Quantum bond vibrations in a C₁₉H₁₃ skeleton with one five-membered ring, two six-membered rings and one eight-membered ring

In a Su–Schrieffer–Heeger model without Coulomb terms, 19 π electrons in all, each of spin ½, move on 19 carbon atoms, bonded along 1–2–3–4–5–6–7–8–9–10–1, 4–9, 6–16–15–14–13–12–11–7, 14–19–18–17–15. The one-electron matrix h has −t on each of the 22 bonds, and each t is the coordinate of its own untruncated oscillator, with the potential (t − 1)²/κ and the quantum ω. In units of an unstrained bond's hopping, κ = 0.4 and ω = 0.1. Enclose the ground energy E, counted from the free oscillators' zero-point energy.

Bounds are rounded outwards (lower ones down, upper ones up), and both terms of a bond's energy are rounded so as to lower it. The tables' gaps come from the printed numbers.

At t = 1, det(x + h) = (x − 1)(x¹⁸ + x¹⁷ − 21x¹⁶ − 21x¹⁵ + 179x¹⁴ + 177x¹³ − 802x¹² − 772x¹¹ + 2046x¹⁰ + 1876x⁹ − 3006x⁸ − 2542x⁷ + 2441x⁶ + 1805x⁵ − 975x⁴ − 573x³ + 139x² + 59x + 4). The occupied Hückel levels are −2.437, −2.236, −1.859, −1.597, −1.309, −1.198, −1.000, −0.687, −0.566, 0.097, the last singly, which before rounding give −25.683. A Lewis structure that doubles 1–10, 3–4, 5–6, 7–11, 8–9, 12–13, 14–19, 15–16, 17–18, at t = 1.4, gives E ≤ −9·2.4 = −21.6.

At any geometry the electrons' energy is at least −tr|X|, with X = h − μ, and tr|X| ≤ tr(A + XA⁻¹X)/2 for every matrix A > 0. That is quadratic in the t's, so H lies above a set of softened harmonic oscillators. For μ = 0 and a diagonal A, each atom adds −A/2. A bond gains −ct², with c the mean of 1/A on its two atoms, and its ground energy is −c/(1 − κc) + (ω/2)(√(1 − κc) − 1).
A = 1.9, as in McClelland's bound, gives E ≥ −19·0.95 − 22(0.6667 + 0.0056) = −32.8406. Better, take A = 1.8 on the 13 atoms with two bonds and 2.2 on the six atoms with three bonds:
seven bonds of type 2–2: c = 5/9, 1 − κc = 7/9, energy −0.7143 − 0.006
twelve bonds of type 2–3: c = 50/99, 1 − κc = 79/99, energy −0.633 − 0.0054
three bonds of type 3–3: c = 5/11, 1 − κc = 9/11, energy −0.5556 − 0.0048
So E ≥ −(13·1.8 + 6·2.2)/2 − 7·0.7203 − 12·0.6384 − 3·0.5604 = −32.6841.

From above, relaxing the bonds to t = 1 + κp, with p the bond order, moves the levels to −2.98, −2.74, −2.29, −2.00, −1.63, −1.48, −1.24, −0.88, −0.74, 0.11, at an elastic cost of 3.089. From the unrounded levels, that determinant gives E ≤ −28.760, and mixing in states with one phonon and one electron–hole pair gives E ≤ −28.813 (20 ms). The tables give upper minus lower bound relative to the upper bound's gain over Hückel, here 3.130. The choice A = |X|, with μ at the Fermi level, makes the inequality exact at one geometry, but here μ lies on the half-filled level, so |X| is singular. The first two rows are worked above, and the last bound is a separate certificate with a full matrix A.
A | E ≥ | gap
a number | −32.8406 | 129%
by number of bonds | −32.6841 | 124%
optimized (20 ms) | −29.127 | 10%

The optimized A leaves frequencies of 0.49 to 0.90 times ω. Against the determinant it loses 0.367, 30% of that in the potential's minimum and 70% in zero-point energy, while the phonon admixture gains 0.053. Uncertified:
bonds | relaxed t | mean t in the lower bound
1–2, 14–19 | 1.24 | 1.24
1–10, 2–3 | 1.29 | 1.29
3–4, 9–10 | 1.23 | 1.22
4–5, 8–9, 15–17 | 1.21 | 1.22
4–9 | 1.21 | 1.20
5–6 | 1.27 | 1.26
6–7 | 1.18 | 1.18
6–16 | 1.18 | 1.20
7–8, 15–16 | 1.28 | 1.26
7–11 | 1.18 | 1.19
11–12 | 1.29 | 1.28
12–13 | 1.23 | 1.24
13–14 | 1.24 | 1.23
14–15 | 1.14 | 1.15
17–18 | 1.28 | 1.27
18–19 | 1.25 | 1.25

one change | range of relaxed t | E ≥, optimized A | E ≤ | gap
ω = 0.03 | as above | −28.927 | −28.777 | 4.8%
ω = 0.3 | as above | −29.581 | −28.900 | 21%
ω = 0.5 | as above | −29.977 | −28.971 | 31%
ω = 1 | as above | −30.871 | −29.108 | 51%
κ = 0.1 | 1.04 to 1.07 | −26.589 | −26.466 | 16%
κ = 0.2 | 1.07 to 1.14 | −27.443 | −27.249 | 12%
κ = 0.3 | 1.11 to 1.22 | −28.288 | −28.031 | 11%
κ = 1.2 | 1.34 to 1.95 | −35.817 | −35.101 | 7.6%
κ = 1.5 | 1.40 to 2.23 | −38.358 | −37.478 | 7.5%